Dicke model of 4 + 5 + 2 qubits

Qubits with Pauli matrices X, Y, Z form groups of N = 4, 5 and 2, and Σₛ sums over group s. They couple to an untruncated mode through q = a + a† and yₛ = ΣₛXᵢ/√Nₛ. In units of a's quantum,
H = a†a + 0.25Σ₁Zᵢ + 0.75Σ₂Zᵢ + Σ₃Zᵢ + 0.2qy₁ + 0.2qy₂ + 0.5qy₃.
Enclose the ground energy E over all spin sectors, and ⟨q²⟩.

Bounds and percentage ranges are rounded outwards (lower ends down, upper ends up), and product states' energies are rounded up. Gaps and percentage errors come from the printed numbers.

With |A|² = A†A, a†a = |a − a†|²/4 + q²/4 − 1/2, so the commuting coordinates x = (q, y₁, y₂, y₃) have the potential xᵀKx/4, with K = [1, 0.4, 0.4, 1; 0.4, 0, 0, 0; 0.4, 0, 0, 0; 1, 0, 0, 0]. The qubits' splittings are Δ = 0.5, 1.5, 2. If each group were an oscillator (Holstein–Primakoff), the squared frequencies would be the eigenvalues of diag(1, 0.5, 1.5, 2)(K + diag(0, 0.5, 1.5, 2)), so z⁴ − 7.5z³ + 14.7425z² − 6.2925z + 0.165 = 0 and z ≈ 0.0280, 0.548, 2.35, 4.58. The unrounded roots estimate E as (Σ√z − 5)/2 − 6.75 ≈ −6.9605. A product state with ⟨X⟩ = 0, 0, 0, and each mode in its best Gaussian state, gives E ≤ −6.7500. Ritz's method on 1170 permutation-symmetric states about it gives E ≤ −6.9263, a gain of C ≈ 0.176.

From below, subtract |A|²/4 for one operator A on each mode and each qubit, as if the ground state were a Gaussian in x.
For a: A = (a − a†) + 0.809q + 0.362y₁ + 0.184y₂ + 0.386y₃. Its commutator leaves (0.809 − 1)/2 = −0.0955.
For a qubit of group 1: A = −icY + 0.749(X − y₁/√4) + (0.239q + 0.648y₁ − 0.024y₂ − 0.041y₃)/√4. Its own X has the weight 0.749 + (0.648 − 0.749)/4 = 0.72375, so c = 0.5/0.72375 ≈ 0.69085 makes the commutator supply 0.25Z. In the sum over the group, Σ(X − y/√N)² = N − y² and its cross terms cancel, so the group costs 4(c² + 0.749²)/4 ≤ 1.0383.
For a qubit of group 2: A = −icY + 1.234(X − y₂/√5) + (0.222q − 0.044y₁ + 1.219y₂ − 0.026y₃)/√5. Its own X has the weight 1.234 + (1.219 − 1.234)/5 = 1.231, so c = 1.5/1.231 ≈ 1.21852, and the cost is 5(c² + 1.234²)/4 ≤ 3.7595.
For a qubit of group 3: A = −icY + 1.494(X − y₃/√2) + (0.488q − 0.079y₁ − 0.028y₂ + 1.442y₃)/√2. Its own X has the weight 1.494 + (1.442 − 1.494)/2 = 1.468, so c = 2/1.468 ≈ 1.3624, and the cost is 2(c² + 1.494²)/4 ≤ 2.0441.
Let W's rows be the linear forms in x that end each A. What is left of K is
K + diag(0, 0.749², 1.234², 1.494²) − WᵀW = [0.00097, 0.00059, −0.000074, −0.000399; 0.00059, 0.001876, 0.000368, −0.00039; −0.000074, 0.000368, 0.001579, 0.000062; −0.000399, −0.00039, 0.000062, 0.001319].
That is positive semidefinite, with the nonzero pivots 9.7e-4, 0.0015, 0.0015, 0.0011, so E ≥ −0.0955 − 1.0383 − 3.7595 − 2.0441 = −6.9374.

With more digits, and with parts of W left out:
restriction | lower bound | gap/C | time
no x in the mode's A (adiabatic) | −7.251 | 1.8 | 20 ms
W diagonal | −8.141 | 6.9 | 20 ms
no q in the qubits' A | −7.151 | 1.3 | 10 ms
no y in the mode's A | −7.067 | 0.80 | 10 ms
no restriction | −6.9355 | 0.052 | 10 ms
The oscillator estimate is too low by 14% to 20% of C.

Re-optimized squares give H + 0.05q² ≥ −6.8493 and H − 0.05q² ≥ −7.0767. Subtracting E ≤ −6.9263 and dividing shows 1.54 ≤ ⟨q²⟩ ≤ 3.008 in the ground state, where a's vacuum has 1.

With one thing changed, and C taken afresh in each row:
change | product state's ⟨X⟩ | its energy | oscillator estimate | E | gap/C
mode–qubit couplings × 0.25 | 0, 0, 0 | −6.7500000 | −6.7580116 | [−6.7579993, −6.7579919] | 9.3e-4
× 0.5 | 0, 0, 0 | −6.75000 | −6.78391 | [−6.78367, −6.78352] | 0.0045
× 0.75 | 0, 0, 0 | −6.7500 | −6.8359 | [−6.8340, −6.8328] | 0.014
× 1.5 | 0.913, 0.556, 0.893 | −7.914 | unstable | [−8.126, −7.974] | 2.5
× 2 | 0.977, 0.808, 0.971 | −11.180 | unstable | [−11.334, −11.206] | 4.9
each N × 4 | 0, 0, 0 | −27.0000 | −27.2105 | [−27.2015, −27.1959] | 0.029
each N × 20 | 0, 0, 0 | −135.0000 | −135.2105 | [−135.2084, −135.2063] | 0.010